CN¹²⁺ at a bond length of 0.4, lowest π state: a lower bound from the local energy of a combination of Slater functions

An electron moves around these fixed nuclei, with positions (x, y, z) in bohr:
  1: charge 7 at (0, 0, −0.155)
  2: charge 6 at (0, 0, 0.245)
E is the lowest level that is odd in x. In atomic units, without the constant repulsion between the nuclei, H = −∇²/2 + V, where V is the sum over the nuclei of −(charge)/(distance from the nucleus). The lowest such state is χ = x times a positive function, as it has no nodes beyond those that its symmetry forces. Since ∇²χ = 0, ∇²(χf) = χΔf, where Δf = ∇²f + 2∇χ·∇f/χ.
A variational calculation with many Gaussians gives E ≈ −17.035 (computed). The task is to prove a lower bound without a basis set.

Terms that are alike share a coefficient, and are written as sums:
  Σ is over all the nuclei
  Σ_A is over nucleus 1
  Σ_B is over nucleus 2
  Σ_K is over the pair (1, 2), 0.40 apart
Inside a sum, a is the electron's distance from the first nucleus and b from the second. So |∇a| = 1 and Δa = 4/a, and c = ∇a·∇b is the cosine of the angle between the directions to the two nuclei. Also r² = x² + y² + z².

For a positive function P, which may have cusps but no kink across a surface, the local energy of φ = χP is
  W = Hφ/φ = V − ΔP/(2P).
For any state ψ of this symmetry, integration by parts gives ⟨ψ|H − W|ψ⟩ = ∫|∇ψ − ψ∇φ/φ|²/2 ≥ 0, so E ≥ inf W (Barta's inequality). If P is a linear combination of fixed functions, W ≥ a given bound is one linear constraint on the coefficients for each point, so the best bound comes from linear programs, and needs no integrals. Only a few constraints are active. Adding a multiple of f to P changes W at the rate ((V − W)f − Δf/2)/P. The sum of these rates, weighted by the active constraints' Lagrange multipliers, is the rate at which the best bound starts to change, so it gives the coefficient's sign. The exception is an f that outgrows P far away, as a negative coefficient would then make P negative. Limits are for ε → 0⁺. Where W diverges, the constraint is that its leading coefficient is not negative, and the rates are those of that coefficient. The rates use the printed coefficients. Multipliers and optimized values are only computed. The multipliers add up to 1, apart from those where W diverges, and negligible ones are left out. “Proved” means that P > 0 and W ≥ the bound were verified for all configurations by interval arithmetic on boxes, with 1/r as a coordinate far away, and with each pole bounded through its coefficient. Proved bounds are rounded down, and the gaps and their percentages come from the bounds and E as printed.

Far away, W tends to −k²/2 if P falls off as exp(−kr), so the bound can only approach E if k ≤ √(−2E) ≈ 5.84. Start with equal orbitals on all the nuclei, P = Σ(exp(−5a)). At a nucleus, W has a pole with coefficient 10/P minus the charge. For one nucleus of each kind:
  nucleus 1: P ≈ 1.135, coefficient 1.811
  nucleus 2: P ≈ 1.135, coefficient 2.811
No pole is negative, and E ≥ −27.7 is proved, which leaves a gap of 11 to the computed E. W is lowest at (0, 0, 0.03), 0.19 from nucleus 1, which is constraint (1).

Each new term comes from a scan of simple ones, with exponents and constants sized from the variational calculation. Every candidate in turn is added, with all the coefficients roughly optimized, and is set aside if that fails or makes them very large. One of the rest is picked by how close its bound comes to the computed E, with a penalty for a long formula. The other candidates shown are sampled afterwards, favouring those that gain, but leaving out any that beat it or nearly tie. Pairs of the candidates shown are tried too, though some may be skipped. A pair is kept only if it looks clearly better than those tried that include the term picked and have no tiny coefficient. The search also tries dropping a term that it added earlier. These tries are reported only when they are adopted.

Round 1. About 50 candidates are tried for a term βf, including these:
  f = Σ_K(exp(−5a − 2.5b)), Δf = Σ_K((−20/a − 10/b + 31.25 + 25c) exp(−5a − 2.5b)).
  f = Σ_K((b − a) exp(−5b)), Δf = Σ_K((−4/a + 4/b − 30 + 20a/b − 25a + 25b + 10c) exp(−5b)).
  f = Σ_B(a² exp(−5a)), Δf = Σ_B((10 − 40a + 25a²) exp(−5a)). It outgrows P far away, so β ≥ 0.
  f = Σ_K(exp(−a − 4b)), Δf = Σ_K((−4/a − 16/b + 17 + 8c) exp(−a − 4b)).
With all the coefficients optimized again:
  f | rate at (1) | best β | bound
  Σ_K(exp(−5a − 2.5b)) | 11 | 3.1 | −19.0
  Σ_K((b − a) exp(−5b)) | 5.3 | 0.89 | −23.1
  Σ_B(a² exp(−5a)) | −1.4 | no gain (meaning under about 1% of what is left to gain)
  Σ_K(exp(−a − 4b)) | 2.6 | 0.41 | −27.2
Keep Σ_K(exp(−5a − 2.5b)), so that P = Σ(exp(−5a)) + β Σ_K(exp(−5a − 2.5b)).
With β = 3, E ≥ −19.1 is proved, which leaves a gap of 2.1.
At the optimum, the active constraint is:
  (1) (0.4, 0, 0.07), 0.44 from nucleus 2: multiplier 1

Round 2. About 50 candidates are tried for a term γf, including these:
  f = Σ_K(a exp(−5b)), Δf = Σ_K((4/a − 20a/b + 25a − 10c) exp(−5b)). It outgrows P far away, so γ ≥ 0.
  f = Σ_K(exp(−2.5a − 2.5b)), Δf = Σ_K((−10/a − 10/b + 12.5(1 + c)) exp(−2.5a − 2.5b)).
  f = Σ_A(a² exp(−5a)), Δf = Σ_A((10 − 40a + 25a²) exp(−5a)). It outgrows P far away, so γ ≥ 0.
  f = z exp(−10√(0.2 + r²)), Δf = (100r²z/(0.2 + r²) + 10r²z/((0.2 + r²)√(0.2 + r²)) − 70z/√(0.2 + r²)) exp(−10√(0.2 + r²)).
  f = Σ_K(b² exp(−5a)), Δf = Σ_K((10 − 20b²/a + 25b² − 20bc) exp(−5a)). It outgrows P far away, so γ ≥ 0.
  f = Σ_K(exp(−4a − b)), Δf = Σ_K((−16/a − 4/b + 17 + 8c) exp(−4a − b)).
  f = Σ_A(a² exp(−15a)), Δf = Σ_A((10 − 120a + 225a²) exp(−15a)).
With all the coefficients optimized again:
  f | rate at (1) | best γ | bound
  Σ_K(a exp(−5b)) | −0.41 | no gain
  Σ_K(exp(−2.5a − 2.5b)) | 0.81 | 3.6 | −17.82
  Σ_A(a² exp(−5a)) | −0.18 | no gain
  z exp(−10√(0.2 + r²)) | 0.011 | 18 | −18.94
  Σ_K(b² exp(−5a)) | −0.80 | no gain
  Σ_K(exp(−4a − b)) | 0.38 | 0.54 | −18.95
  Σ_A(a² exp(−15a)) | −0.011 | −48 | −18.53
Keep Σ_K(exp(−2.5a − 2.5b)), so that P = Σ(exp(−5a)) + β Σ_K(exp(−5a − 2.5b)) + γ Σ_K(exp(−2.5a − 2.5b)).
With γ = 3.6 and β = 4, E ≥ −17.83 is proved, which leaves a gap of 0.80.
At the optimum, the active constraint is:
  (1) (0.36, 0, −0.17), 0.36 from nucleus 1: multiplier 1

Round 3. So far k = 5. Try other values in P = Σ(exp(−ka)) + β Σ_K(exp(−ka − 0.5kb)) + γ Σ_K(exp(−0.5ka − 0.5kb)), optimizing the coefficients for each:
  k = 4.2: −18.98
  k = 4.6: −18.45
  k = 5: −17.82
  k = 5.4: −17.84
  k = 5.8: −17.72
Keep k = 5.8, so that P = Σ(exp(−5.8a)) + β Σ_K(exp(−5.8a − 2.9b)) + γ Σ_K(exp(−2.9a − 2.9b)).
With γ = 5 and β = −0.9, E ≥ −17.74 is proved, which leaves a gap of 0.71.
At the optimum, the active constraints are:
  (1) (0.29, 0, −0.14), 0.29 from nucleus 1: multiplier 0.58
  (2) (0.42, 0, −0.17), 0.42 from nucleus 1: multiplier 0.42

Round 4. About 50 candidates are tried for a term δf, including these:
  f = Σ_K(exp(−5.8b)/(1 + a)), Δf = Σ_K((−23.2/(b(1 + a)) + 33.64/(1 + a) − 4/(a(1 + a)²) + 11.6c/(1 + a)² + 2/(1 + a)³) exp(−5.8b)).
  f = Σ_B(a exp(−10a)), Δf = Σ_B((4/a − 60 + 100a) exp(−10a)).
  f = Σ_K(exp(−1.16a − 4.64b)), Δf = Σ_K((−4.64/a − 18.56/b + 1.3456(17 + 8c)) exp(−1.16a − 4.64b)).
  f = Σ_B(exp(−10a)), Δf = Σ_B((100 − 40/a) exp(−10a)).
With all the coefficients optimized again:
  f | rates at (1), (2) | weighted sum | best δ | bound
  Σ_K(exp(−5.8b)/(1 + a)) | −0.60, −0.39 | −0.51 | −1.2 | −17.40
  Σ_B(a exp(−10a)) | −0.080, −0.061 | −0.072 | −5.0 | −17.52
  Σ_K(exp(−1.16a − 4.64b)) | −0.63, −0.35 | −0.51 | −0.89 | −17.56
  Σ_B(exp(−10a)) | −0.30, −0.18 | −0.25 | −0.34 | −17.66
Keep Σ_K(exp(−5.8b)/(1 + a)), so that P = Σ(exp(−5.8a)) + β Σ_K(exp(−5.8a − 2.9b)) + γ Σ_K(exp(−2.9a − 2.9b)) + δ Σ_K(exp(−5.8b)/(1 + a)).
With δ = −1.16, γ = 4 and β = −1.1, E ≥ −17.41 is proved, which leaves a gap of 0.38.

Round 5. About 45 candidates are tried for a term ηf, including these:
  f = Σ_A(a² exp(−10a)), Δf = Σ_A((10 − 80a + 100a²) exp(−10a)).
  f = Σ_A(exp(−5.8a)/(1 + a)), Δf = Σ_A((−23.2/(a(1 + a)) + 33.64/(1 + a) − 4/(a(1 + a)²) + 11.6/(1 + a)² + 2/(1 + a)³) exp(−5.8a)).
  f = r² exp(−5.8√(0.2 + r²)), Δf = (10 + 33.64r⁴/(0.2 + r²) + 5.8r⁴/((0.2 + r²)√(0.2 + r²)) − 52.2r²/√(0.2 + r²)) exp(−5.8√(0.2 + r²)). It outgrows P far away, so η ≥ 0.
  f = Σ_A(a² exp(−5.8a)), Δf = Σ_A((10 − 46.4a + 33.64a²) exp(−5.8a)). It outgrows P far away, so η ≥ 0.
With all the coefficients optimized again:
  f | best η | bound
  Σ_A(a² exp(−10a)) | −4.1 | −17.30
  Σ_A(exp(−5.8a)/(1 + a)) | −0.46 | −17.27
  r² exp(−5.8√(0.2 + r²)) | 0.63 | −17.16
  Σ_A(a² exp(−5.8a)) | 0.37 | −17.13
Keep Σ_A(a² exp(−5.8a)), so that P = Σ(exp(−5.8a)) + β Σ_K(exp(−5.8a − 2.9b)) + γ Σ_K(exp(−2.9a − 2.9b)) + δ Σ_K(exp(−5.8b)/(1 + a)) + η Σ_A(a² exp(−5.8a)).
With η = 0.37, δ = −1.164, γ = 4.7 and β = −1.21, E ≥ −17.13 is proved, which leaves a gap of 0.095.
At the optimum, the active constraints are:
  (1) (0.5, 0, −0.1), 0.50 from nucleus 1: multiplier 0.81
  (2) (0.18, 0, −0.07), 0.20 from nucleus 1: multiplier 0.14
  (3) (0.12, 0, 0.27), 0.12 from nucleus 2: multiplier 0.05

Round 6. About 45 candidates are tried for a term ζf, including these:
  f = z² exp(−10√(0.2 + r²)), Δf = (2 + 100r²z²/(0.2 + r²) + 10r²z²/((0.2 + r²)√(0.2 + r²)) − 90z²/√(0.2 + r²)) exp(−10√(0.2 + r²)).
  f = Σ_K((a + b)² exp(−2.9a − 2.9b)), Δf = Σ_K((8(a + b)/a − 11.6(a + b)²/a + 8(a + b)/b − 11.6(a + b)²/b + 4(1 + c) − 23.2(1 + c)(a + b) + 16.82(1 + c)(a + b)²) exp(−2.9a − 2.9b)).
  f = Σ_K((a − b) exp(−5.8a)), Δf = Σ_K((4/a − 23.2(a − b)/a − 4/b + 11.6(c − 1) + 33.64(a − b)) exp(−5.8a)).
  f = Σ_K((a + b) exp(−2.9a − 2.9b)), Δf = Σ_K((4/a − 11.6(a + b)/a + 4/b − 11.6(a + b)/b − 11.6(1 + c) + 16.82(1 + c)(a + b)) exp(−2.9a − 2.9b)).
With all the coefficients optimized again:
  f | rates at (1), (2), (3) | weighted sum | best ζ | bound
  z² exp(−10√(0.2 + r²)) | −0.0034, −0.0053, 0.0015 | −0.0034 | −1.7 | −17.124
  Σ_K((a + b)² exp(−2.9a − 2.9b)) | 0.42, −2.1, −3.2 | −0.11 | no gain
  Σ_K((a − b) exp(−5.8a)) | 0.17, −0.088, 0.20 | 0.14 | 0.35 | −17.097
  Σ_K((a + b) exp(−2.9a − 2.9b)) | 0.416, −1.50, −2.29 | 0.012 | no gain
Keep Σ_K((a − b) exp(−5.8a)), so that P = Σ(exp(−5.8a)) + β Σ_K(exp(−5.8a − 2.9b)) + γ Σ_K(exp(−2.9a − 2.9b)) + δ Σ_K(exp(−5.8b)/(1 + a)) + η Σ_A(a² exp(−5.8a)) + ζ Σ_K((a − b) exp(−5.8a)).
With ζ = 0.35, η = 0.34, δ = −1.14, γ = 3.82 and β = −1.01, E ≥ −17.099 is proved, which leaves a gap of 0.064.

In all, P = Σ(exp(−5.8a)) − 1.01 Σ_K(exp(−5.8a − 2.9b)) + 3.82 Σ_K(exp(−2.9a − 2.9b)) − 1.14 Σ_K(exp(−5.8b)/(1 + a)) + 0.34 Σ_A(a² exp(−5.8a)) + 0.35 Σ_K((a − b) exp(−5.8a))
gives E ≥ −17.099. The gap is 0.38% of the binding energy, −E.